Glauber dynamics of a lattice gas on the kagome lattice

Every site of the kagome lattice (each site has 4 neighbours) has a particle (●) or none (○). A configuration's weight has a factor 1/2 per bond with both ends occupied and 2 per particle. At rate 1 each site is redrawn given the rest. Bound the generator's least nonzero decay rate Δ, for all large periodic systems whose sides are multiples of 6 cells.

All bounds and ranges are rounded outwards (lower limits down, upper ones up). The percentage width comes from the printed bounds.

Dobrushin's bound. A one-site difference between two coupled copies heals at rate 1. It spreads to a neighbour no faster than its influence, the total variation by which it changes that neighbour's law. So Δ ≥ 1 − Σ influence. Throughout, outside neighbours are treated as independent, even if shared or adjacent, which only adds cases. A site's law, as one neighbour (the partner) changes, with one row for each value of its odds:
other neighbours | odds ●:○ without the partner | P(●) if the partner is ●, ○ | influence
●●● | 1:4 | 1/9, 1/5 | 4/45
●●○ | 1:2 | 1/5, 1/3 | 2/15
●○○ | 1:1 | 1/3, 1/2 | 1/6
○○○ | 2:1 | 1/2, 2/3 | 1/6
Here 1 − (4·1/6) gives Δ ≥ 1/3.

Pairs. Minus the generator is a sum H of projectors hₓ = 1 − (conditional average over site x), which commute unless adjacent, so H² ≥ H + Σ{h,h′} over bonds. Also {h,h′} ≥ −c(h + h′), with c the two sites' maximal correlation given the rest. The largest distinct values:
their odds without each other | joint weights | c²
1:1, 1:1 | [[1,2], [2,2]] | 2²/(3·4·3·4) = 1/36
So the largest c equals the largest influence, and this gains nothing on Dobrushin.

The coefficient of h may depend on the other sites, which h leaves alone. An exact check shows {h,h′} + ah + a′h′ ≥ 0 with these a, listed by the site's odds without its partner, for partner ●, ○:
1:4 → 0.16, 0.08; 2:1 → 0.18, 0.16; 1:2 → 0.19, 0.12; 1:1 → 0.2, 0.15
Over its bonds, a site's a add up to 4·0.16 = 0.64 amid ●●●●; 0.08 + 3·0.19 = 0.65 amid ●●●○; 2·0.12 + 2·0.2 = 0.64 amid ●●○○; 0.18 + 3·0.15 = 0.63 amid ●○○○; 4·0.16 = 0.64 amid ○○○○. The largest possible sum is 0.65, so Δ ≥ 0.35.

Clusters. A semidefinite program shares the products in H² among the bonds and the connected sets of k sites, so that each set's Σb{h,h′} + Σah is ≥ 0 for every boundary. Then Δ ≥ 1 − Σa, summed over the sets that contain a site.
k | shapes | boundary cases | Δ ≥ (each a constant) | Δ ≥ (each a depends on the neighbours) | unknowns in the latter | seconds
2 | 1 | 10 | 0.333 | 0.377 | 8 | 0.02
3 | 2 | 50 | 0.666 | 0.675 | 37 | 0.1
4 | 2 | 136 | 0.667 | 0.678 | 68 | 1
5 | 4 | 517 | 0.671 | 0.684 | 154 | 27
Without the positive products of non-neighbours, k = 5 gives 0.682.

Upper bound. Δ ≤ ⟨H²⟩/⟨H⟩ for any test function. Take Σεₓuₓ, with u = 1, 0 on ●, ○ and ε having phases in multiples of π/3 whose differences have mean cosine −1/2 (averaging over the pattern's symmetric images gives every such bond that mean). With dₓ = hₓuₓ, the ratio is 1 + 2Σ_bonds Re(ε*ε′)⟨dd′⟩/Σ_sites |ε|²⟨d²⟩. Each average lies between its extremes over all boundary conditions of a surrounding patch:
patch | ⟨d²⟩ | ⟨dd′⟩ | Δ ≤
7 sites (0.01 s) | 0.206 to 0.232 | 0.03 to 0.0374 | 0.742
10 sites (0.01 s) | 0.21 to 0.229 | 0.031 to 0.0363 | 0.730
14 sites (0.03 s) | 0.215 to 0.224 | 0.0318 to 0.0353 | 0.717
20 sites (0.6 s) | 0.217 to 0.223 | 0.0328 to 0.0344 | 0.706
Per cell, the last is 1 + (−6·0.0328)/(3·0.223). So 0.684 ≤ Δ ≤ 0.706, a width of 3.1% of the upper bound.